A particle in a polyiamond of 30 triangles

▲A ▼B ▲C ▼D ▲E ▼F ▲G ··
▼H ▲I ▼J ▲K ▼L ▲M ▼N ··
▲O ▼P ▲Q ▼R ▲S ▼T ▲U ▼V
▼W ▲X ▼Y ▲Z ▼a ▲b ▼c ··
·· ·· ·· ·· ·· ▼d ·· ··

These equilateral triangles of side 1 are joined along their common edges. Bound the lowest eigenvalue λ₁ of the continuum −∇² with hard walls. How much must be known about the higher levels?

Bounds are rounded outwards (lower ones down, upper ones up), and the tabulated levels μ are rounded down and Ritz values up. Gaps come from the printed bounds.

The area is 15√3/2, so Faber–Krahn gives λ₁ ≥ 1.398. Along the three lattice directions, chord lengths ℓ are at most (5, 4, 4) in C, J, K, R, S and a; (4, 4, 4) in D, E, I, L, M, P, Q, T, Y and Z; (5, 4, 3) in b. Each chord costs at least π²/ℓ², |∇ψ|² is 2/3 of the three squared derivatives' sum, and no triangle, listed or not, has a smaller Σ1/ℓ² than the first, so λ₁ ≥ (2π²/3)(1/25 + 1/16 + 1/16) ≥ 1.085.

Crouzeix–Raviart functions are linear on each triangle and match only at edge midpoints. Their lowest level μ obeys μu = 16u − 4s, where s sums u over the other edges of an edge's two triangles. By Collatz–Wielandt, the largest s/u for any positive u on the 37 inner edges bounds μ from below:

edge | u | s | s/u ≤
AB | 12 | 14 + 29 = 43 | 3.584
AH | 14 | 12 + 38 = 50 | 3.572
BC | 29 | 12 + 34 + 59 = 105 | 3.621
CD | 34 | 29 + 59 + 35 = 123 | 3.618
CJ | 59 | 29 + 34 + 66 + 85 = 214 | 3.628
DE | 35 | 34 + 30 + 61 = 125 | 3.572
EF | 30 | 35 + 61 + 13 = 109 | 3.634
EL | 61 | 35 + 30 + 86 + 71 = 222 | 3.640
FG | 13 | 30 + 16 = 46 | 3.539
GN | 16 | 13 + 43 = 56 | 3.500
HI | 38 | 14 + 66 + 58 = 138 | 3.632
IJ | 66 | 59 + 38 + 58 + 85 = 240 | 3.637
IP | 58 | 38 + 66 + 39 + 68 = 211 | 3.638
JK | 85 | 59 + 66 + 86 + 96 = 307 | 3.612
KL | 86 | 61 + 85 + 96 + 71 = 313 | 3.640
KR | 96 | 85 + 86 + 87 + 91 = 349 | 3.636
LM | 71 | 61 + 86 + 43 + 68 = 258 | 3.634
MN | 43 | 16 + 71 + 68 = 155 | 3.605
MT | 68 | 71 + 43 + 78 + 55 = 247 | 3.633
OP | 39 | 58 + 15 + 68 = 141 | 3.616
OW | 15 | 39 + 13 = 52 | 3.467
PQ | 68 | 58 + 39 + 87 + 62 = 246 | 3.618
QR | 87 | 96 + 68 + 62 + 91 = 317 | 3.644
QY | 62 | 68 + 87 + 32 + 38 = 225 | 3.630
RS | 91 | 96 + 87 + 78 + 70 = 331 | 3.638
ST | 78 | 68 + 91 + 70 + 55 = 284 | 3.642
Sa | 70 | 91 + 78 + 42 + 43 = 254 | 3.629
TU | 55 | 68 + 78 + 24 + 29 = 199 | 3.619
UV | 24 | 55 + 29 = 84 | 3.500
Uc | 29 | 55 + 24 + 25 = 104 | 3.587
WX | 13 | 15 + 32 = 47 | 3.616
XY | 32 | 62 + 13 + 38 = 113 | 3.532
YZ | 38 | 62 + 32 + 42 = 136 | 3.579
Za | 42 | 70 + 38 + 43 = 151 | 3.596
ab | 43 | 70 + 42 + 25 + 19 = 156 | 3.628
bc | 25 | 29 + 43 + 19 = 91 | 3.640
bd | 19 | 43 + 25 = 68 | 3.579

So μ ≥ 16 − 4×317/87 = 124/87, from QR. Liu's bound 1/λ₁ ≤ 1/μ + (0.1893h)² allows for what such functions miss on triangles of side h. With h = 1 it gives λ₁ ≥ 1.356. From above, take a continuous piecewise linear ψ with these values on the lattice with h = 1/2, where dots lie on the wall:

     ·   ·   ·   ·   ·   ·   ·
   ·   3   5   7   7   5   3   ·
 ·   3   8  11  13  11   8   3   ·
   ·   6  12  16  16  13   6   ·
     ·  10  16  18  16  10   ·   ·   ·
   ·   6  13  16  16  13   7   2   ·
 ·   3   8  12  13  12   9   4   ·
   ·   3   5   7   7   6   4   ·
     ·   ·   ·   ·   ·   2   ·
                       ·   ·
                         ·

With Σψ² = 4410 and Σψψ′ = 11855 over neighbouring pairs, λ₁ ≤ 32(13230 − 11855)/(13230 + 11855) ≤ 1.755. On finer meshes, the same two methods give:

h | edges | μ | lower | upper | gap/upper | time
1/2 | 164 | 1.5914 | 1.569 | 1.743 | 10% | 20 ms
1/4 | 688 | 1.628 | 1.622 | 1.682 | 3.6% | 40 ms
1/8 | 2816 | 1.642 | 1.640 | 1.662 | 1.3% | 90 ms
1/16 | 11392 | 1.6475 | 1.6471 | 1.6549 | 0.47% | 1.1 s (also bounding λ₂ to λ₅)

The finest mesh also proves λ₂ ≥ ρ = 3.9. For a normalized trial state u of energy Λ < ρ and a field σ with div σ = −Λu, let η² = ∫|σ − ∇u|². Lehmann–Goerisch gives 1/λ₁ ≤ 1/Λ + ρη²/(Λ²(ρ − Λ)).

degree | triangles | η² | lower | upper Λ | gap/upper | time
2 | 120 | 0.0134 | 1.637 | 1.661 | 1.4% | 20 ms
4 | 120 | 0.0032 | 1.6474 | 1.6530 | 0.34% | 40 ms
2 | 196, graded | 0.0020 | 1.6493 | 1.6528 | 0.21% | 30 ms
4 | 272, graded | 1.6×10⁻⁵ | 1.650963 | 1.650991 | 0.0017% | 70 ms

Keep degree 4 without grading, whose lowest Ritz values are 1.6530, 3.919, 4.172 and 6.117. With n states, ρ must bound level n + 1 and exceed the n-th of these.

n | source of ρ | ρ | λ₁ ≥ | gap/1.6530
1 | two equal discs (Krahn–Szegő) | 2.79 | 1.6451 | 0.48%
1 | h = 1/2 | 3.63 | 1.6470 | 0.36%
1 | h = 1/4 | 3.83 | 1.6473 | 0.34%
1 | h = 1/16 | 3.90 | 1.6474 | 0.34%
2 | h = 1/16 | 4.15 | 1.6476 | 0.33%
4 | h = 1/16 | 7.80 | 1.6489 | 0.25%